A two-dimensional donor with Rashba and Dresselhaus couplings, in an in-plane Zeeman field

In effective atomic units, H = ½p² + 1.25σ_xp_y − 1.75σ_yp_x − ½σ_x − 1/r, with Pauli matrices σ. The Rashba and Dresselhaus constants are 1.5 and −0.25, with x along [110]. Enclose E, the lowest level with odd parity under x → −x combined with σ_x, in the 2D continuum.

Bounds, including intermediate ones, are rounded outwards (lower ones down, upper ones up), and each ε up to which W ≥ 0 is proved is rounded down. Gaps and percentages come from the printed numbers.

Without the attraction, H₀ has the lowest band ½p² − √((1.25p_y − 0.5)² + (1.75p_x)²). At its minimum the spin makes an angle with the field whose cosine is 1/3, and the energy is E₀ = −1.75²/2 − 0.5²/3 = −155/96. Below, a label (m, spin) stands for its normalized projection on the mirror sector, so that m = 0 with ↑ has the spinor (|↑⟩ − |↓⟩)/√2.

Absorbing the coupling into a matrix gauge field costs at most (1.5625 + 3.0625)/2, so the diamagnetic inequality gives E ≥ −2 − 2.3125 − 0.5 = −4.8125. Giving 0.265p² to the attraction puts its lowest level in this sector, n = 1/2, at −2/0.53. Then the band of H₀ − 0.265p² starts at −1.75²/0.94 − 0.47·0.5²/3 ≥ −3.298. Together, E ≥ −7.072. From above, the trial function e^(−λr) with n, m, spin = 1/2, 0, ↑ has ⟨H⟩ = 0.5λ² − 2λ + 0.5, and λ = 2 gives E ≤ −1.5.

To prove E ≥ ε, show that H − ε has no negative eigenvalue. For a share t of the kinetic energy, write H − ε = [t(p² + λ²)/2 − 1/r] + W. The bracket is diagonal in the Sturmians, which are Coulomb functions with the common exponent λ and ⟨1/r⟩ = 1. Its entries are tλn − 1, with n = radial nodes + |m| + ½, so only the first few are negative. If W ≥ 0, then W ≥ WP(PWP)⁻¹PW for any projector P (Aronszajn), and with P on a few Sturmians that leaves a finite matrix. For one function φ, with w = ⟨s, Wφ⟩ on each Sturmian s, the determinant changes sign, so that one negative eigenvalue is lifted, if ⟨φ, Wφ⟩ + Σw²/(tλn − 1) < 0. Sturmians left out of a table have w = 0.

Take t = 0.4, λ = 3 and ε = −4.54. Then the band of H₀ − 0.2p² starts at −1.75²/1.2 − 0.6·0.5²/3 ≥ −2.60209. That is at least ε + tλ²/2 = −2.74, so W ≥ 0. For the single Sturmian φ with n, m, spin = 1/2, 0, ↑,
  Wφ = [0.9/r + 0.04 + 1.25σ_xp_y − 1.75σ_yp_x − ½σ_x]φ.
The table has each operator's element between s and φ at λ = 1. By scaling, w is their sum with the weights 0.04/3 ≈ 0.0133333, 1.25, −1.75 and −0.5/3 ≈ −0.166667, plus 0.9 for s = φ.
s (n, m, spin) | overlap | σ_xp_y | σ_yp_x | σ_x | w | tλn − 1 | w²/(tλn − 1)
1/2, 0, ↑ | 1/2 | 0 | 0 | −1/2 | 0.99000 | −0.4 | −2.4503
3/2, 0, ↑ | −1/2 | 0 | 0 | 1/2 | −0.090000 | 0.8 | 0.010125
3/2, 1, ↑ | 0 | −√2/4 | −√2/4 | 0 | 0.17678 | 0.8 | 0.039064
3/2, 1, ↓ | 0 | √2/4 | −√2/4 | 0 | 1.0607 | 0.8 | 1.4064
The last column and ⟨φ, Wφ⟩ = 0.99000 add up to −0.0047 < 0. That lifts the bracket's only negative entry, so E ≥ −4.54.

A mixture φ = Σ c·s does better, at t = 0.33, λ = 3 and ε = −3.85. Then the band of H₀ − 0.165p² starts at −1.75²/1.34 − 0.67·0.5²/3 ≥ −2.34129. That covers ε + tλ²/2 = −2.365. With ⟨X⟩ for ⟨s, Xφ⟩ at λ = 3,
  w = ⟨s, Wφ⟩ = 2.01·n·c − 0.65⟨1⟩ + 1.25⟨σ_xp_y⟩ − 1.75⟨σ_yp_x⟩ − 0.5⟨σ_x⟩.
s (n, m, spin) | c | ⟨1⟩ | ⟨σ_xp_y⟩ | ⟨σ_yp_x⟩ | ⟨σ_x⟩ | w | tλn − 1 | w²/(tλn − 1)
1/2, 0, ↑ | 20 | 3.3333 | −1.7678 | 2.4749 | −3.3333 | 13.059 | −0.505 | −337.70
3/2, 0, ↑ | 0 | −3.3333 | 0 | 0 | 3.3333 | 0.50000 | 0.485 | 0.515
3/2, 1, ↑ | −1 | −0.50000 | −7.0711 | −7.0711 | −3.0000 | 2.3456 | 0.485 | 11.344
3/2, 1, ↓ | −6 | −3.0000 | 7.0711 | −7.0711 | −0.50000 | 5.3233 | 0.485 | 58.428
5/2, 0, ↑ | 0 | 0 | 1.7678 | −2.4749 | 0 | 6.5408 | 1.475 | 29.005
5/2, 1, ↑ | 0 | 0.28868 | 0 | 0 | 1.7321 | −1.0537 | 1.475 | 0.753
5/2, 1, ↓ | 0 | 1.7321 | 0 | 0 | 0.28868 | −1.2702 | 1.475 | 1.09
5/2, 2, ↑ | 0 | 0 | −5.1962 | −5.1962 | 0 | 2.5981 | 1.475 | 4.5764
5/2, 2, ↓ | 0 | 0 | −0.86603 | 0.86603 | 0 | −2.5981 | 1.475 | 4.5764
Here Σ cw = 226.9 and the last column sums to −227.4. Their total is negative, so E ≥ −3.85.

Now P takes all Sturmians with n ≤ N. The upper bound is Rayleigh–Ritz's in the same shells, with its own λ, and both are checked in interval arithmetic.
N | functions | λ | t | lower | upper | gap/binding | seconds, given λ
1/2 | 1 | 3 | 0.4 | −4.54 | −1.5 | 1.5 | 0.009
3/2 | 4 | 2.8 | 0.35 | −3.86 | −3.46 | 0.19 | 0.009
5/2 | 9 | 2.8 | 0.34 | −3.709 | −3.649 | 0.029 | 0.009
9/2 | 25 | 2.8 | 0.337 | −3.68649 | −3.68521 | 6.2e-4 | 0.01
13/2 | 49 | 2.8 | 0.336 | −3.6860422 | −3.686015 | 1.3e-5 | 0.02
19/2 | 100 | 2.5 | 0.37 | −3.686032956 | −3.686032870 | 4.2e-8 | 0.02
λ and t are only roughly tuned in each row, so a row can do worse than an earlier bound. The binding energy obeys 2.071449536 ≤ E₀ − E ≤ 2.071449623, and relative gaps use its lower end. The earlier lower bounds fall short of the best upper one by 54% (diamagnetic inequality), 163% (shared kinetic energy), 41% (one-function projection) and 7.9% (mixture).

Perturbation theory from −2 adds 0.5 at first order, and −2.3125 (|m| = 1) at second order. Its total, −3.813, is below the best lower bound by 6.1% of the binding energy.

Keeping only the lowest angular momenta, at N = 13/2 and the same λ, with t searched afresh:
max abs(m) | its weight in ψ at N = 19/2 (uncertified) | lower | upper
0 | 0.6259 | −4.42 | −1.4
1 | 0.3483 | −3.755 | −3.590
2 | 0.0230 | −3.6908 | −3.6766
3 | 0.0025 | −3.68651 | −3.6850
4 | 2.3e-4 | −3.686067 | −3.685959

At N = 13/2 and λ = 2.8, a small t leaves more Sturmians with tλn < 1, and a large t makes W ≥ 0 fail sooner:
t | 1/(tλ) | W ≥ 0 is proved up to ε = | lower
0.03 | 11.9 | −1.778 | none found
0.08 | 4.46 | −2.055 | −3.68632
0.2 | 1.79 | −2.765 | −3.686076
0.336 | 1.06 | −3.679 | −3.6860422
0.66 | 0.541 | −7.120 | −7.13

The best Ritz function's moments (uncertified), with the first trial's in brackets, are ⟨1/r⟩ ≈ 4.09 (4.00), ⟨r⟩ ≈ 0.481 (0.500), ⟨σ_xp_y⟩ ≈ −0.602 (0), ⟨σ_yp_x⟩ ≈ 1.67 (0) and ⟨σ_x⟩ ≈ −0.392 (−1.00).

Other levels, bounded the same way:
sector | level | lower | upper | level − E ≥ | ≤
even mirror parity | 1 | −4.2423 | −4.2422 | −0.5563 | −0.5561

Varying the Zeeman field:
Zeeman field | E₀ | binding at least | at most
0 | −49/32 | 2.3969 | 2.3970
0.25 | −149/96 | 2.2441 | 2.2442
0.5 | −155/96 | 2.0714 | 2.0715
1 | −179/96 | 1.6832 | 1.6833
2 | −89/32 | 0.9141 | 0.9142